Which solvable potential comes closest to a Coulomb potential with core polarization?

In the continuum in three dimensions, H = −½∇² + V(r) in atomic units, with V(r) = −1/r − 0.5/(r² + 4)². With n radial nodes, bound the levels (n = 0, ℓ = 0), (n = 0, ℓ = 2), (n = 1, ℓ = 1) and (n = 2, ℓ = 0) by pointwise comparison with solvable potentials. Errors, in brackets, are relative to the binding energy.

Bounds are rounded outwards (lower ones down, upper ones up). Errors and the gap come from the printed numbers.

Let U be V plus the centrifugal term. If U − W ≥ c everywhere, min–max puts each level above c plus W's level, and U − W ≤ c puts it below. Each c is proved in interval arithmetic, for rounded parameters. Only some of the forms tried are listed. On each side the last is the best, leaving aside any that barely improves on a simpler one. Errors are measured from the middle of the node count's interval.

For n = 0, ℓ = 0, U = −1/r − 0.5/(r² + 4)², and a validated node count gives −0.51534 < E < −0.51533.
- The Coulomb form, W = ½[s(s − 1)/r² − b/r], has the level ½[−b²/(2n + 2s)²]. With s = 1 and b = 2.03: W = −1.015/r and U − W ≥ −0.00502, tightest at r ≈ 0.97. Adding ½[−(2.03/2)²] ≈ −0.51511 gives E ≥ −0.5202 (0.94%).
- From below, the search found no gain from moving s away from 1 in the Coulomb form.
- Coulomb, with s = 1 and b = 2: W = −1/r and U − W ≤ 0, tightest at r = ∞. Adding ½[−(2/2)²] ≈ −0.5000 gives E ≤ −0.500 (3.0%).
- Kratzer, with s = 1.01 and b = 2.05: W = 0.00505/r² − 1.025/r and U − W ≤ 0.00486, tightest at r ≈ 3.3. Adding ½[−(2.05/2.02)²] ≈ −0.51496 gives E ≤ −0.5101 (1.0%).
- The trigonometric Rosen–Morse form, W = ½[s(s − 1)α²/sin²(αr) − bα cot(αr)], has the level ½[−b²/(2n + 2s)² + α²(n + s)²] inside a wall at π/α. With α = 0.16, s = 1 and b = 2: W = −0.16 cot(0.16r) and U − W ≤ −0.02494, tightest at r ≈ 1.9. Adding ½[0.16² − (2/2)²] ≈ −0.48720 gives E ≤ −0.5121 (0.63%).
The gap is 1.6%. This is how far the two best curves lie from U:
r | 0.28 | 0.66 | 1.3 | 2.3 | 3.7
probability inside r | 2% | 15% | 49% | 85% | 98%
Coulomb, below | 0.02853 | 0.00233 | 0.00111 | 0.00575 | 0.00748
trigonometric Rosen–Morse, above | 0.00751 | 0.00611 | 0.00163 | 0.00066 | 0.00899

For n = 0, ℓ = 2, U = −1/r − 0.5/(r² + 4)² + 3/r², and a validated node count gives −0.055717 < E < −0.055716.
- Coulomb, with s = 3 and b = 2.04: W = 3/r² − 1.02/r and U − W ≥ −0.00026, tightest at r ≈ 1.1 and ∞. Adding ½[−(2.04/6)²] ≈ −0.05780 gives E ≥ −0.0581 (4.3%).
- Kratzer, with s = 2.98 and b = 1.99: W = 2.9502/r² − 0.995/r and U − W ≥ −0.000129, tightest at r ≈ 19. Adding ½[−(1.99/5.96)²] ≈ −0.055742 gives E ≥ −0.05588 (0.29%).
- The oscillator form, W = ½[s(s − 1)/r² + b²r²], has the level ½[b(4n + 2s + 1)]. With s = 3 and b = 0.023: W = 3/r² + 0.0002645r² and U − W ≤ −0.12133, tightest at r ≈ 12. Adding ½[0.023·7] ≈ 0.08050 gives E ≤ −0.0408 (27%).
- Coulomb, with s = 3 and b = 2: W = 3/r² − 1/r and U − W ≤ 0, tightest at r = ∞. Adding ½[−(2/6)²] ≈ −0.055556 gives E ≤ −0.05555 (0.30%).

For n = 1, ℓ = 1, U = −1/r − 0.5/(r² + 4)² + 1/r², and a validated node count gives −0.056061 < E < −0.056060.
- Coulomb, with s = 2 and b = 2.04: W = 1/r² − 1.02/r and U − W ≥ −0.00026, tightest at r ≈ 1.1. Adding ½[−(2.04/6)²] ≈ −0.05780 gives E ≥ −0.0581 (3.6%).
- Kratzer, with s = 1.97 and b = 1.99: W = 0.95545/r² − 0.995/r and U − W ≥ −0.000146, tightest at r ≈ 16. Adding ½[−(1.99/5.94)²] ≈ −0.056118 gives E ≥ −0.05627 (0.37%).
- Oscillator, with s = 2 and b = 0.0107: W = 1/r² + 0.000057245r² and U − W ≤ −0.07283, tightest at r ≈ 21. Adding ½[0.0107·9] ≈ 0.04815 gives E ≤ −0.0246 (56%).
- Coulomb, with s = 2 and b = 2: W = 1/r² − 1/r and U − W ≤ 0, tightest at r = ∞. Adding ½[−(2/6)²] ≈ −0.055556 gives E ≤ −0.05555 (0.91%).

For n = 2, ℓ = 0, U = −1/r − 0.5/(r² + 4)², and a validated node count gives −0.056031 < E < −0.056030.
- Coulomb, with s = 1 and b = 2.04: W = −1.02/r and U − W ≥ −0.00026, tightest at r ≈ 1.1. Adding ½[−(2.04/6)²] ≈ −0.05780 gives E ≥ −0.0581 (3.7%).
- The Eckart form, W = ½[s(s − 1)α²/sinh²(αr) − bα coth(αr)], has the level ½[−b²/(2n + 2s)² − α²(n + s)²] if b > 2α(n + s)². With α = 0.019, s = 1 and b = 2.05: W = −0.019475 coth(0.019r) and U − W ≥ 0.003491, tightest at r ≈ 14. Adding ½[−(2.05/6)² − 0.057²] ≈ −0.059993 gives E ≥ −0.05651 (0.86%).
- Coulomb, with s = 1 and b = 2: W = −1/r and U − W ≤ 0, tightest at r = ∞. Adding ½[−(2/6)²] ≈ −0.055556 gives E ≤ −0.05555 (0.86%).

By these comparisons, the step from (n = 1, ℓ = 1) up to (n = 2, ℓ = 0) is between −0.0010 and 0.0008, which leaves their order open.